# Completing a square for each off-diagonal term: 2 electrons in 4 orbitals of B₃⁺ as a flat ring with equal angles and spacing 1.40 Å

B₃⁺, as a flat ring with equal angles and spacing 1.40 Å. We keep 2 electrons in 4 localized RHF/cc-pVDZ orbitals, and freeze the other 12. Filled in the mean field: 1 = π(B1–B2–B3). Empty: 2 = π*(B1–B3), 3 = π*(B1–B2), 4 = sp(B2). Only the repulsion integrals that round to at least 40 millihartree in size are kept, and the mean field of the others is included in h.

H = Σ h_pq E_pq + ½ Σ (pq|rs) (E_pq E_rs − δ_qr E_ps), where E_pq = a†_p↑ a_q↑ + a†_p↓ a_q↓. It is defined by these rounded integrals, in units of 10 millihartree, with h_pq = h_qp and (pq|rs) = (qp|rs) = (rs|pq). Any others are zero.
h11 = −107, h22 = −69, h33 = −69, h44 = −82
(11|11) = 41, (11|22) = 38, (11|33) = 38, (11|44) = 33, (22|22) = 41, (22|33) = 33, (22|44) = 27, (33|33) = 41, (33|44) = 39, (44|44) = 53
(12|12) = 8, (13|13) = 8, (23|23) = 4
(22|12) = −4, (22|13) = 4, (33|12) = 4, (33|13) = −4, (44|13) = −8
(12|23) = 4, (13|23) = 4

Proved bounds are rounded outwards, the gaps between them come from the printed numbers, and a number after “at most” is rounded up. Means, estimates and other approximate numbers below are rounded one at a time, so a list of them can miss its exact total in the last digit, and one that shows as zero may just be small. The bounds and gains that are used to compare choices come from unrounded coefficients, so a proof with rounded ones can differ from them. Choices that are combined are tuned again together, so their gains do not simply add.

The aim is to bound the lowest energy E with one up and one down electron from below, by using the Cauchy–Schwarz inequality to trade every term that moves electrons for terms that only count them.

## A trial state

H is small enough to diagonalize numerically, so we use the ground state and its energy to choose a short trial state, allowing up to nine configurations and 30 determinants in all. For an upper bound, mix these configurations, where |2000⟩ means a†_1↑ a†_1↓ acting on the vacuum, and so on:
φ1 = |2000⟩
φ2 = |0200⟩ + |0020⟩
The determinant |2000⟩ has the energy −2·107 + 41 = −173. By the Slater–Condon rules, the lower triangle of ⟨φi|H + 173|φj⟩ is
φ1: 0
φ2: 16, 160
Take ψ = 10 φ1 − φ2. Then ⟨ψ|H + 173|ψ⟩ = −160 and ⟨ψ|ψ⟩ = 102, so E ≤ −173 − 160/102 ≤ −174.56.

## The terms to pay for

Write a1 = a_1↑ and b1 = a_1↓, x1 = a1†a1 and y1 = b1†b1 for their occupations, x1′ = 1 − x1, and so on. Let D be the part of H that is diagonal in these occupations. The ground state can be taken even or odd under reversing all spins. Then a term and its mirror image have the same mean, so we add their coefficients, and we average over each determinant and its mirror image. Measured from −173, D has the values
|2000⟩ 0, |↑00↓⟩ 17, |↑↓00⟩ 35, |↑0↓0⟩ 35, |0↑0↓⟩ 49, |00↑↓⟩ 61, |0002⟩ 62, |0↑↓0⟩ 68, |0200⟩ 76, |0020⟩ 76

The amplitude of a single hop can depend on the other occupations. Wherever the hop can act, we can rewrite it by using x + x′ = 1 and the fixed numbers of electrons: the x add up to 1 and the y add up to 1. We choose the form whose pieces will be cheapest, which usually means factors that are rarely 1 in ψ:
a3†a1: 8 y2 − 8 y3 − 16 x4 − 16 y4 becomes 8 y2 − 8 y3 − 16 y4

The rest of H is then Σ t (X + X†), with these terms.

| term | X | t | 2t ⟨X⟩ in ψ |
| --- | --- | --- | --- |
| 1 | a1†b2†b1a2 | 8 | 0.00 |
| 2 | a1†b3†b2a2 | 8 | 0.00 |
| 3 | a1†b3†b1a3 | 8 | 0.00 |
| 4 | a2†b2†b1a1 | 8 | −1.57 |
| 5 | a2†b3†b2a1 | 8 | 0.00 |
| 6 | a2†b3†b1a3 | 8 | 0.00 |
| 7 | a2†b3†b2a3 | 4 | 0.00 |
| 8 | a3†b3†b1a1 | 8 | −1.57 |
| 9 | a3†b3†b1a2 | 8 | 0.00 |
| 10 | a3†b3†b2a2 | 4 | 0.08 |
| 11 | y2a2†a1 | −8 | 0.00 |
| 12 | y3a2†a1 | 8 | 0.00 |
| 13 | y2a3†a1 | 8 | 0.00 |
| 14 | y3a3†a1 | −8 | 0.00 |
| 15 | y4a3†a1 | −16 | 0.00 |

## Choosing how to factor each term

If X = ±A†B, and α and β are positive with αβ ≥ t², then
α A†A + β B†B + t (X + X†) = (αA ± tB)†(αA ± tB)/α + (β − t²/α) B†B ≥ 0.
So the term can be traded for −α A†A − β B†B, which is diagonal. In a state where these two have the means p and q, the best ratio is α/β = q/p, and the trade costs 2|t| √(pq). We want the factoring with the smallest pq, among those with at most two fermion operators in each factor. To estimate p and q, use ψ, adding 0.001 to the probability of every determinant, without normalizing again, so that none is free.

Term 2, a1†b3†b2a2:
(b3a1)†(b2a2): ⟨x1y3⟩ ≈ 0.001 and ⟨x2y2⟩ ≈ 0.011, which costs about 0.05
−(b2†a1)†(b3†a2): ⟨x1y2′⟩ ≈ 0.9834 and ⟨x2y3′⟩ ≈ 0.0128, which costs about 1.80
(a2†a1)†(b3†b2): ⟨x1x2′⟩ ≈ 0.984392 and ⟨y2y3′⟩ ≈ 0.013804, which costs about 1.87
(b2†b3)†(a1†a2): ⟨y2′y3⟩ ≈ 0.014 and ⟨x1′x2⟩ ≈ 0.014, which costs about 0.22
−(a2†b3)†(a1†b2): ⟨x2′y3⟩ ≈ 0.0128 and ⟨x1′y2⟩ ≈ 0.0128, which costs about 0.20
(a2†b2†)†(a1†b3†): ⟨x2′y2′⟩ ≈ 0.9992 and ⟨x1′y3′⟩ ≈ 0.0188, which costs about 2.19
Take (b3a1)†(b2a2).

Term 4, a2†b2†b1a1:
(b2a2)†(b1a1): ⟨x2y2⟩ ≈ 0.0108 and ⟨x1y1⟩ ≈ 0.9814, which costs about 1.65
−(b1†a2)†(b2†a1): ⟨x2y1′⟩ ≈ 0.0128 and ⟨x1y2′⟩ ≈ 0.9834, which costs about 1.80
(a1†a2)†(b2†b1): ⟨x1′x2⟩ ≈ 0.013804 and ⟨y1y2′⟩ ≈ 0.984392, which costs about 1.87
(b1†b2)†(a2†a1): ⟨y1′y2⟩ ≈ 0.013804 and ⟨x1x2′⟩ ≈ 0.984392, which costs about 1.87
−(a1†b2)†(a2†b1): ⟨x1′y2⟩ ≈ 0.0128 and ⟨x2′y1⟩ ≈ 0.9834, which costs about 1.80
(a1†b1†)†(a2†b2†): ⟨x1′y1′⟩ ≈ 0.02861 and ⟨x2′y2′⟩ ≈ 0.99920, which costs about 2.71
Take (b2a2)†(b1a1).

Term 8, a3†b3†b1a1:
(b3a3)†(b1a1): ⟨x3y3⟩ ≈ 0.0108 and ⟨x1y1⟩ ≈ 0.9814, which costs about 1.65
−(b1†a3)†(b3†a1): ⟨x3y1′⟩ ≈ 0.0128 and ⟨x1y3′⟩ ≈ 0.9834, which costs about 1.80
(a1†a3)†(b3†b1): ⟨x1′x3⟩ ≈ 0.013804 and ⟨y1y3′⟩ ≈ 0.984392, which costs about 1.87
(b1†b3)†(a3†a1): ⟨y1′y3⟩ ≈ 0.013804 and ⟨x1x3′⟩ ≈ 0.984392, which costs about 1.87
−(a1†b3)†(a3†b1): ⟨x1′y3⟩ ≈ 0.0128 and ⟨x3′y1⟩ ≈ 0.9834, which costs about 1.80
(a1†b1†)†(a3†b3†): ⟨x1′y1′⟩ ≈ 0.02861 and ⟨x3′y3′⟩ ≈ 0.99920, which costs about 2.71
Take (b3a3)†(b1a1).

Term 11, y2a2†a1:
(b2a2)†(b2a1): ⟨x2y2⟩ ≈ 0.011 and ⟨x1y2⟩ ≈ 0.001, which costs about 0.05
−(a1†b2)†(a2†b2): ⟨x1′y2⟩ ≈ 0.013 and ⟨x2′y2⟩ ≈ 0.003, which costs about 0.10
(y2)†(a2†a1): ⟨y2⟩ ≈ 0.013804 and ⟨x1x2′⟩ ≈ 0.984392, which costs about 1.87
(a1†a2)†(y2): ⟨x1′x2⟩ ≈ 0.014 and ⟨y2⟩ ≈ 0.014, which costs about 0.22
Take (b2a2)†(b2a1).

Term 15, y4a3†a1:
(b4a3)†(b4a1): ⟨x3y4⟩ ≈ 0.001 and ⟨x1y4⟩ ≈ 0.001, which costs about 0.03
−(a1†b4)†(a3†b4): ⟨x1′y4⟩ ≈ 0.003 and ⟨x3′y4⟩ ≈ 0.003, which costs about 0.10
(y4)†(a3†a1): ⟨y4⟩ ≈ 0.004 and ⟨x1x3′⟩ ≈ 0.984, which costs about 2.01
(a1†a3)†(y4): ⟨x1′x3⟩ ≈ 0.014 and ⟨y4⟩ ≈ 0.004, which costs about 0.24
Take (b4a3)†(b4a1).

## Balancing the squares

Factor the other terms by the same rule. The bound will be the lowest value of what is left of D, so no determinant may be lowered too far. Each proof is tuned with a small margin for rounding and a slight preference for small α and β, which can lower its bound a little. With the ratios that suit ψ, |0200⟩ would be left at about −9.1. Shifting the ratios numerically, to make the lowest value as high as possible, gives these.

| term | t | X | α A†A | β B†B | slack in ψ |
| --- | --- | --- | --- | --- | --- |
| 1 | 8 | (b2a1)†(b1a2) | 8 x1y2 | 8 x2y1 | 0.00 |
| 2 | 8 | (b3a1)†(b2a2) | 26.4 x1y3 | 2.43 x2y2 | 0.02 |
| 3 | 8 | (b3a1)†(b1a3) | 8 x1y3 | 8 x3y1 | 0.00 |
| 4 | 8 | (b2a2)†(b1a1) | 68.7 x2y2 | 0.94 x1y1 | 0.03 |
| 5 | 8 | (b3a2)†(b2a1) | 27.7 x2y3 | 2.32 x1y2 | 0.00 |
| 6 | 8 | (b3a2)†(b1a3) | 27.7 x2y3 | 2.32 x3y1 | 0.00 |
| 7 | 4 | (b3a2)†(b2a3) | 4 x2y3 | 4 x3y2 | 0.00 |
| 8 | 8 | (b3a3)†(b1a1) | 68.7 x3y3 | 0.94 x1y1 | 0.03 |
| 9 | 8 | (b3a3)†(b1a2) | 2.43 x3y3 | 26.4 x2y1 | 0.02 |
| 10 | 4 | (b3a3)†(b2a2) | 4 x3y3 | 4 x2y2 | 0.16 |
| 11 | −8 | (b2a2)†(b2a1) | 2.43 x2y2 | 26.4 x1y2 | 0.02 |
| 12 | 8 | (b3a2)†(b3a1) | 27.7 x2y3 | 2.32 x1y3 | 0.00 |
| 13 | 8 | (b2a3)†(b2a1) | 27.7 x3y2 | 2.32 x1y2 | 0.00 |
| 14 | −8 | (b3a3)†(b3a1) | 2.43 x3y3 | 26.4 x1y3 | 0.02 |
| 15 | −16 | (b4a3)†(b4a1) | 16 x3y4 | 16 x1y4 | 0.00 |

What is left of D is
|2000⟩ −1.88, |↑00↓⟩ 9, |↑↓00⟩ −1.72, |↑0↓0⟩ −1.72, |0↑0↓⟩ 49, |00↑↓⟩ 53, |0002⟩ 62, |0↑↓0⟩ 8.6, |0200⟩ −1.56, |0020⟩ −1.56
Its lowest value gives E ≥ −173 − 1.88 = −174.88. That is at most 0.32 below the upper bound. The slacks in the table account for 0.30, and determinants that are left above the lowest for 0.01. Rounding accounts for the remaining 0.01.

## Looking for better squares

No ratios can do much better with these squares, because they can't rule out a mixture of determinants with about these probabilities, each including its mirror image, in which the terms lower the energy by as much as the squares allow:
|2000⟩ 0.969, |↑↓00⟩ 0.0023, |↑0↓0⟩ 0.0023, |0↑↓0⟩ 0.00014, |0200⟩ 0.013, |0020⟩ 0.013
These are rounded, and any under 0.000001 are left out, so they may not add up to exactly 1.

A new square can help only if it rules that mixture out.
- Another factoring can help only if its pq is smaller for the mixture.
- Putting 1 = a†a + aa† between A† and B, for any spin orbital, gives factors with one more fermion operator, which lower fewer determinants.
- A square of two products lets its term lower the energy, whatever its sign in ψ. If the term doesn't really lower the energy, add a third product that cancels the other two on ψ. Its cross terms change other terms' coefficients.

For each term, we scan all the other factorings, and all the ways to insert 1 just once in its present factoring, to find which cost least for the mixture. We also scan the terms' factors for a third product that cancels well. The candidates are the most promising few of each kind, judged by their costs and by the terms' signs in ψ.

With the best unrounded ratios, the squares so far give about −174.85. Here are the candidates that the scan picks, with costs from the unrounded probabilities, and each with the rise from that when all the ratios are balanced again (computed, not proved).
1. Square b3a1 + b2a2 − b3a3 for term 2. That term's full cost for the mixture is 0.06, and it contributes 0.00 in ψ. Rise: 0.00.
2. Square b3a3 + b1a2 − b2a2 for term 9. That term's full cost for the mixture is 0.06, and it contributes 0.00 in ψ. Rise: 0.00.
3. Square b3a3 + b2a2 + 0.2 b1a1 for term 10. That term's full cost for the mixture is 0.10, and it contributes 0.08 in ψ. Rise: 0.18.
4. Factor some of term 11 as −(a1†b2)†(a2†b2). Its cost for the mixture goes from 0.06 to 0.06. Rise: 0.00.
5. Factor some of term 15 as −(a1†b4)†(a3†b4). Its cost for the mixture goes from 0.00 to 0.00. Rise: 0.00.
We add them in turn, largest rise first, and keep up to four that each gain more than 0.03 plus 6% of the gap to the upper bound, both alone and on top of those already kept. If together they close less than 15% of that gap, we keep none.
Take candidate 3, for a bound of about −174.67.

What can't be ruled out now is a mixture of determinants with about these probabilities, each including its mirror image, in which the terms lower the energy by as much as the squares allow:
|2000⟩ 0.975, |↑↓00⟩ 0.0019, |↑0↓0⟩ 0.0019, |0↑↓0⟩ 0.00011, |0200⟩ 0.011, |0020⟩ 0.011
These are rounded, and any under 0.000001 are left out, so they may not add up to exactly 1.

With the best unrounded ratios, the squares so far give about −174.67. Here are the candidates that the scan picks, with costs from the unrounded probabilities, and each with the rise from that when all the ratios are balanced again (computed, not proved).
1. Square b3a1 + b2a2 − b3a3 for term 2. That term's full cost for the mixture is 0.05, and it contributes 0.00 in ψ. Rise: 0.06.
2. Square b3a3 + b1a2 − b2a2 for term 9. That term's full cost for the mixture is 0.05, and it contributes 0.00 in ψ. Rise: 0.06.
3. Factor some of term 11 as −(a1†b2)†(a2†b2). Its cost for the mixture goes from 0.05 to 0.05. Rise: 0.00.
4. Square b2a2 − b2a1 − b3a3 for term 11. That term's full cost for the mixture is 0.05, and it contributes 0.00 in ψ. Rise: 0.06.
5. Factor some of term 15 as −(a1†b4)†(a3†b4). Its cost for the mixture goes from 0.00 to 0.00. Rise: 0.00.
Take candidates 1 and 2, for a bound of about −174.57.

We allow only two rounds, so we stop here.

## The improved proof

With |A|² = A†A, subtract
31.3|b3a3 + b2a2 + 0.2 b1a1|², which takes 31.3 x3y3 + 31.3 x2y2 + 1.252 x1y1 from D
8|b3a1 + b2a2 − b3a3|², which takes 8 x1y3 + 8 x2y2 + 8 x3y3 from D
8|b3a3 + b1a2 − b2a2|², which takes 8 x3y3 + 8 x2y1 + 8 x2y2 from D
That leaves t = 0 for term 2, t = 1.74 for term 4, t = 1.74 for term 8, t = 0 for term 9, t = −11.3 for term 10, t = 0 for term 11 and t = 0 for term 14.

| term | t | X | α A†A | β B†B | slack in ψ |
| --- | --- | --- | --- | --- | --- |
| 1 | 8 | (b2a1)†(b1a2) | 8 x1y2 | 8 x2y1 | 0.00 |
| 3 | 8 | (b3a1)†(b1a3) | 8 x1y3 | 8 x3y1 | 0.00 |
| 4 | 1.74 | (b2a2)†(b1a1) | 18 x2y2 | 0.17 x1y1 | 0.00 |
| 5 | 8 | (b3a2)†(b2a1) | 8 x2y3 | 8 x1y2 | 0.00 |
| 6 | 8 | (b3a2)†(b1a3) | 8 x2y3 | 8 x3y1 | 0.00 |
| 7 | 4 | (b3a2)†(b2a3) | 4 x2y3 | 4 x3y2 | 0.00 |
| 8 | 1.74 | (b3a3)†(b1a1) | 18 x3y3 | 0.17 x1y1 | 0.00 |
| 10 | −11.3 | (b3a3)†(b2a2) | 11.3 x3y3 | 11.3 x2y2 | 0.00 |
| 12 | 8 | (b3a2)†(b3a1) | 8 x2y3 | 8 x1y3 | 0.00 |
| 13 | 8 | (b2a3)†(b2a1) | 8 x3y2 | 8 x1y2 | 0.00 |
| 15 | −16 | (b4a3)†(b4a1) | 16 x3y4 | 16 x1y4 | 0.00 |

What is left of D is
|2000⟩ −1.592, |↑00↓⟩ 9, |↑↓00⟩ 15, |↑0↓0⟩ 15, |0↑0↓⟩ 49, |00↑↓⟩ 53, |0002⟩ 62, |0↑↓0⟩ 48, |0200⟩ −0.6, |0020⟩ −0.6
Its lowest value gives E ≥ −173 − 1.592 = −174.592. That is at most 0.04 below the upper bound. The slacks in the table account for 0.00, the squares of three products for 0.00, and determinants that are left above the lowest for 0.02. Rounding accounts for the remaining 0.02.

## Result

So, rounding outwards, −174.60 ≤ E ≤ −174.56 is proved for this Hamiltonian. The window is 0.04 wide (about 0.40 millihartree), against the 1.56 by which the upper bound lies below the lowest determinant. Diagonalizing in floating point gives E ≈ −174.57, which isn't part of the proof.

# The same method for 2 electrons in 4 orbitals of B₃⁺ as a flat ring with equal angles and spacing 2.25 Å

B₃⁺, as a flat ring with equal angles and spacing 2.25 Å. It lies in the xz plane. We keep 2 electrons in 4 localized RHF/cc-pVDZ orbitals, and freeze the other 12. Filled in the mean field: 1 = πy(B1–B2–B3). Empty: 2 = py(B1) − py(B2) − py(B3), 3 = πy*(B2–B3), 4 = p(B2). Only the repulsion integrals that round to at least 20 millihartree in size are kept, and the mean field of the others is included in h.

H = Σ h_pq E_pq + ½ Σ (pq|rs) (E_pq E_rs − δ_qr E_ps), where E_pq = a†_p↑ a_q↑ + a†_p↓ a_q↓. It is defined by these rounded integrals, in units of 10 millihartree, with h_pq = h_qp and (pq|rs) = (qp|rs) = (rs|pq). Any others are zero.
h11 = −80, h22 = −67, h33 = −67, h44 = −68
(11|11) = 30, (11|22) = 30, (11|33) = 30, (11|44) = 29, (22|22) = 36, (22|33) = 26, (22|44) = 26, (33|33) = 36, (33|44) = 34, (44|44) = 51
(12|12) = 8, (13|13) = 8, (23|23) = 5
(22|12) = 6, (33|12) = −6, (44|12) = −5, (44|13) = 8, (44|23) = −7
(13|23) = −6

The aim is to bound the lowest energy E with one up and one down electron from below, by using the Cauchy–Schwarz inequality to trade every term that moves electrons for terms that only count them.

## A trial state

H is small enough to diagonalize numerically, so we use the ground state and its energy to choose a short trial state, allowing up to nine configurations and 30 determinants in all. For an upper bound, mix these configurations, where |2000⟩ means a†_1↑ a†_1↓ acting on the vacuum, and so on:
φ1 = |2000⟩
φ2 = |0200⟩ + |0020⟩
The determinant |2000⟩ has the energy −2·80 + 30 = −130. By the Slater–Condon rules, the lower triangle of ⟨φi|H + 130|φj⟩ is
φ1: 0
φ2: 16, 74
Take ψ = 10 φ1 − 2 φ2. Then ⟨ψ|H + 130|ψ⟩ = −344 and ⟨ψ|ψ⟩ = 108, so E ≤ −130 − 344/108 ≤ −133.18.

## The terms to pay for

The ground state can be taken even or odd under reversing all spins. Then a term and its mirror image have the same mean, so we add their coefficients, and we average over each determinant and its mirror image. Measured from −130, D has the values
|2000⟩ 0, |↑00↓⟩ 11, |↑↓00⟩ 13, |↑0↓0⟩ 13, |0↑0↓⟩ 21, |0↑↓0⟩ 22, |00↑↓⟩ 29, |0200⟩ 32, |0020⟩ 32, |0002⟩ 45

The amplitude of a single hop can depend on the other occupations. Wherever the hop can act, we can rewrite it by using x + x′ = 1 and the fixed numbers of electrons: the x add up to 1 and the y add up to 1. We choose the form whose pieces will be cheapest, which usually means factors that are rarely 1 in ψ:
a2†a1: 12 y2 − 12 y3 − 10 x4 − 10 y4 becomes 12 y2 − 12 y3 − 10 y4
a3†a1: 16 x4 + 16 y4 becomes 16 y4
a3†a2: −14 x4 − 14 y4 becomes −14 y4

The rest of H is then Σ t (X + X†), with these terms.

| term | X | t | 2t ⟨X⟩ in ψ |
| --- | --- | --- | --- |
| 1 | a1†b2†b1a2 | 8 | 0.00 |
| 2 | a1†b3†b1a3 | 8 | 0.00 |
| 3 | a2†b2†b1a1 | 8 | −2.96 |
| 4 | a2†b3†b1a3 | −12 | 0.00 |
| 5 | a2†b3†b2a3 | 5 | 0.00 |
| 6 | a3†b3†b1a1 | 8 | −2.96 |
| 7 | a3†b3†b1a2 | −12 | 0.00 |
| 8 | a3†b3†b2a2 | 5 | 0.37 |
| 9 | y2a2†a1 | 12 | 0.00 |
| 10 | y3a2†a1 | −12 | 0.00 |
| 11 | y4a2†a1 | −10 | 0.00 |
| 12 | y4a3†a1 | 16 | 0.00 |
| 13 | y4a3†a2 | −14 | 0.00 |

## Choosing how to factor each term

Term 3, a2†b2†b1a1:
(b2a2)†(b1a1): ⟨x2y2⟩ ≈ 0.038 and ⟨x1y1⟩ ≈ 0.927, which costs about 3.00
−(b1†a2)†(b2†a1): ⟨x2y1′⟩ ≈ 0.04004 and ⟨x1y2′⟩ ≈ 0.92893, which costs about 3.09
(a1†a2)†(b2†b1): ⟨x1′x2⟩ ≈ 0.04104 and ⟨y1y2′⟩ ≈ 0.92993, which costs about 3.13
(b1†b2)†(a2†a1): ⟨y1′y2⟩ ≈ 0.04104 and ⟨x1x2′⟩ ≈ 0.92993, which costs about 3.13
−(a1†b2)†(a2†b1): ⟨x1′y2⟩ ≈ 0.04004 and ⟨x2′y1⟩ ≈ 0.92893, which costs about 3.09
(a1†b1†)†(a2†b2†): ⟨x1′y1′⟩ ≈ 0.0831 and ⟨x2′y2′⟩ ≈ 0.9720, which costs about 4.55
Take (b2a2)†(b1a1).

Term 6, a3†b3†b1a1:
(b3a3)†(b1a1): ⟨x3y3⟩ ≈ 0.038 and ⟨x1y1⟩ ≈ 0.927, which costs about 3.00
−(b1†a3)†(b3†a1): ⟨x3y1′⟩ ≈ 0.04004 and ⟨x1y3′⟩ ≈ 0.92893, which costs about 3.09
(a1†a3)†(b3†b1): ⟨x1′x3⟩ ≈ 0.04104 and ⟨y1y3′⟩ ≈ 0.92993, which costs about 3.13
(b1†b3)†(a3†a1): ⟨y1′y3⟩ ≈ 0.04104 and ⟨x1x3′⟩ ≈ 0.92993, which costs about 3.13
−(a1†b3)†(a3†b1): ⟨x1′y3⟩ ≈ 0.04004 and ⟨x3′y1⟩ ≈ 0.92893, which costs about 3.09
(a1†b1†)†(a3†b3†): ⟨x1′y1′⟩ ≈ 0.0831 and ⟨x3′y3′⟩ ≈ 0.9720, which costs about 4.55
Take (b3a3)†(b1a1).

Term 7, a3†b3†b1a2:
(b3a3)†(b1a2): ⟨x3y3⟩ ≈ 0.038 and ⟨x2y1⟩ ≈ 0.001, which costs about 0.15
−(b1†a3)†(b3†a2): ⟨x3y1′⟩ ≈ 0.040 and ⟨x2y3′⟩ ≈ 0.040, which costs about 0.96
(a2†a3)†(b3†b1): ⟨x2′x3⟩ ≈ 0.041 and ⟨y1y3′⟩ ≈ 0.930, which costs about 4.69
(b1†b3)†(a3†a2): ⟨y1′y3⟩ ≈ 0.041 and ⟨x2x3′⟩ ≈ 0.041, which costs about 0.98
−(a2†b3)†(a3†b1): ⟨x2′y3⟩ ≈ 0.040 and ⟨x3′y1⟩ ≈ 0.929, which costs about 4.63
(a2†b1†)†(a3†b3†): ⟨x2′y1′⟩ ≈ 0.04604 and ⟨x3′y3′⟩ ≈ 0.97196, which costs about 5.08
Take (b3a3)†(b1a2).

Term 8, a3†b3†b2a2:
(b3a3)†(b2a2): ⟨x3y3⟩ ≈ 0.038 and ⟨x2y2⟩ ≈ 0.038, which costs about 0.38
−(b2†a3)†(b3†a2): ⟨x3y2′⟩ ≈ 0.040 and ⟨x2y3′⟩ ≈ 0.040, which costs about 0.40
(a2†a3)†(b3†b2): ⟨x2′x3⟩ ≈ 0.041 and ⟨y2y3′⟩ ≈ 0.041, which costs about 0.41
(b2†b3)†(a3†a2): ⟨y2′y3⟩ ≈ 0.041 and ⟨x2x3′⟩ ≈ 0.041, which costs about 0.41
−(a2†b3)†(a3†b2): ⟨x2′y3⟩ ≈ 0.040 and ⟨x3′y2⟩ ≈ 0.040, which costs about 0.40
(a2†b2†)†(a3†b3†): ⟨x2′y2′⟩ ≈ 0.972 and ⟨x3′y3′⟩ ≈ 0.972, which costs about 9.72
Take (b3a3)†(b2a2).

Term 9, y2a2†a1:
(b2a2)†(b2a1): ⟨x2y2⟩ ≈ 0.038 and ⟨x1y2⟩ ≈ 0.001, which costs about 0.15
−(a1†b2)†(a2†b2): ⟨x1′y2⟩ ≈ 0.040 and ⟨x2′y2⟩ ≈ 0.003, which costs about 0.26
(y2)†(a2†a1): ⟨y2⟩ ≈ 0.041 and ⟨x1x2′⟩ ≈ 0.930, which costs about 4.69
(a1†a2)†(y2): ⟨x1′x2⟩ ≈ 0.041 and ⟨y2⟩ ≈ 0.041, which costs about 0.98
Take (b2a2)†(b2a1).

## Balancing the squares

Factor the other terms by the same rule. With the ratios that suit ψ, |↑↓00⟩ would be left at about −69.0. Shifting the ratios numerically, to make the lowest value as high as possible, gives these.

| term | t | X | α A†A | β B†B | slack in ψ |
| --- | --- | --- | --- | --- | --- |
| 1 | 8 | (b2a1)†(b1a2) | 8 x1y2 | 8 x2y1 | 0.00 |
| 2 | 8 | (b3a1)†(b1a3) | 8 x1y3 | 8 x3y1 | 0.00 |
| 3 | 8 | (b2a2)†(b1a1) | 20.3 x2y2 | 3.16 x1y1 | 0.71 |
| 4 | −12 | (b3a2)†(b1a3) | 12.8 x2y3 | 11.25 x3y1 | 0.00 |
| 5 | 5 | (b3a2)†(b2a3) | 5 x2y3 | 5 x3y2 | 0.00 |
| 6 | 8 | (b3a3)†(b1a1) | 20.3 x3y3 | 3.16 x1y1 | 0.71 |
| 7 | −12 | (b3a3)†(b1a2) | 12.8 x3y3 | 11.25 x2y1 | 0.47 |
| 8 | 5 | (b3a3)†(b2a2) | 5 x3y3 | 5 x2y2 | 0.74 |
| 9 | 12 | (b2a2)†(b2a1) | 12.8 x2y2 | 11.25 x1y2 | 0.47 |
| 10 | −12 | (b3a2)†(b3a1) | 12.8 x2y3 | 11.25 x1y3 | 0.00 |
| 11 | −10 | (b4a2)†(b4a1) | 10 x2y4 | 10 x1y4 | 0.00 |
| 12 | 16 | (b4a3)†(b4a1) | 16 x3y4 | 16 x1y4 | 0.00 |
| 13 | −14 | (b4a3)†(b4a2) | 14 x3y4 | 14 x2y4 | 0.00 |

What is left of D is
|2000⟩ −6.32, |↑00↓⟩ −2, |↑↓00⟩ −6.25, |↑0↓0⟩ −6.25, |0↑0↓⟩ 9, |0↑↓0⟩ 4.2, |00↑↓⟩ 14, |0200⟩ −6.1, |0020⟩ −6.1, |0002⟩ 45
Its lowest value gives E ≥ −130 − 6.32 = −136.32. That is at most 3.14 below the upper bound. The slacks in the table account for 3.10, and determinants that are left above the lowest for 0.02. Rounding accounts for the remaining 0.02.

## Looking for better squares

No ratios can do much better with these squares, because they can't rule out a mixture of determinants with about these probabilities, each including its mirror image, in which the terms lower the energy by as much as the squares allow:
|2000⟩ 0.605, |↑↓00⟩ 0.210, |0200⟩ 0.092, |0020⟩ 0.092
These are rounded, and any under 0.000001 are left out, so they may not add up to exactly 1.

With the best unrounded ratios, the squares so far give about −136.26. Here are the candidates that the scan picks, with costs from the unrounded probabilities, and each with the rise from that when all the ratios are balanced again (computed, not proved).
1. Factor some of term 1 as −(b1†a1)†(b2†a2). Its cost for the mixture goes from 1.68 to 1.68. Rise: 0.00.
2. Factor some of term 3 as −(b1†a2)†(b2†a1). Its cost for the mixture goes from 3.78 to 3.78. Rise: 0.00.
3. Square b3a3 − b1a2 − b2a2 for term 7. That term's full cost for the mixture is 2.37, and it contributes 0.00 in ψ. Rise: 0.00.
4. Square b3a3 + b2a2 + 0.4 b1a1 for term 8. That term's full cost for the mixture is 0.92, and it contributes 0.37 in ψ. Rise: 1.33.
5. Square b2a2 + b2a1 − b3a3 for term 9. That term's full cost for the mixture is 2.37, and it contributes 0.00 in ψ. Rise: 0.00.
Take candidate 4, for a bound of about −134.93.

What can't be ruled out now is a mixture of determinants with about these probabilities, each including its mirror image, in which the terms lower the energy by as much as the squares allow:
|2000⟩ 0.632, |↑↓00⟩ 0.219, |0200⟩ 0.075, |0020⟩ 0.075
These are rounded, and any under 0.000001 are left out, so they may not add up to exactly 1.

With the best unrounded ratios, the squares so far give about −134.93. Here are the candidates that the scan picks, with costs from the unrounded probabilities, and each with the rise from that when all the ratios are balanced again (computed, not proved).
1. Factor some of term 1 as −(b1†a1)†(b2†a2). Its cost for the mixture goes from 1.75 to 1.75. Rise: 0.00.
2. Factor some of term 3 as −(b1†a2)†(b2†a1). Its cost for the mixture goes from 3.48 to 3.48. Rise: 0.00.
3. Square b3a3 − b1a2 − b2a2 for term 7. That term's full cost for the mixture is 2.17, and it contributes 0.00 in ψ. Rise: 1.74.
4. Square b2a2 + b2a1 − b3a3 for term 9. That term's full cost for the mixture is 2.17, and it contributes 0.00 in ψ. Rise: 1.74.
Take candidate 3, for a bound of about −133.19.

We allow only two rounds, so we stop here.

## The improved proof

With |A|² = A†A, subtract
18.8|b3a3 + b2a2 + 0.4 b1a1|², which takes 18.8 x3y3 + 18.8 x2y2 + 3.008 x1y1 from D
12|b3a3 − b1a2 − b2a2|², which takes 12 x3y3 + 12 x2y1 + 12 x2y2 from D
That leaves t = 0.48 for term 3, t = 0.48 for term 6, t = 0 for term 7, t = −1.8 for term 8 and t = 0 for term 9.

| term | t | X | α A†A | β B†B | slack in ψ |
| --- | --- | --- | --- | --- | --- |
| 1 | 8 | (b2a1)†(b1a2) | 8 x1y2 | 8 x2y1 | 0.00 |
| 2 | 8 | (b3a1)†(b1a3) | 8 x1y3 | 8 x3y1 | 0.00 |
| 3 | 0.48 | (b2a2)†(b1a1) | 2.4 x2y2 | 0.1 x1y1 | 0.00 |
| 4 | −12 | (b3a2)†(b1a3) | 17.6 x2y3 | 8.19 x3y1 | 0.00 |
| 5 | 5 | (b3a2)†(b2a3) | 5 x2y3 | 5 x3y2 | 0.00 |
| 6 | 0.48 | (b3a3)†(b1a1) | 2.4 x3y3 | 0.1 x1y1 | 0.00 |
| 8 | −1.8 | (b3a3)†(b2a2) | 1.8 x3y3 | 1.8 x2y2 | 0.00 |
| 10 | −12 | (b3a2)†(b3a1) | 17.6 x2y3 | 8.19 x1y3 | 0.00 |
| 11 | −10 | (b4a2)†(b4a1) | 10 x2y4 | 10 x1y4 | 0.00 |
| 12 | 16 | (b4a3)†(b4a1) | 16 x3y4 | 16 x1y4 | 0.00 |
| 13 | −14 | (b4a3)†(b4a2) | 14 x3y4 | 14 x2y4 | 0.00 |

What is left of D is
|2000⟩ −3.208, |↑00↓⟩ −2, |↑↓00⟩ −1, |↑0↓0⟩ −3.19, |0↑0↓⟩ 9, |0↑↓0⟩ −0.6, |00↑↓⟩ 14, |0200⟩ −3, |0020⟩ −3, |0002⟩ 45
Its lowest value gives E ≥ −130 − 3.208 = −133.208. That is at most 0.03 below the upper bound. The slacks in the table account for 0.00, the squares of three products for 0.00, and determinants that are left above the lowest for 0.02. Rounding accounts for the remaining 0.01.

## Result

So, rounding outwards, −133.21 ≤ E ≤ −133.18 is proved for this Hamiltonian. The window is 0.03 wide (about 0.30 millihartree), against the 3.18 by which the upper bound lies below the lowest determinant. Diagonalizing in floating point gives E ≈ −133.19, which isn't part of the proof.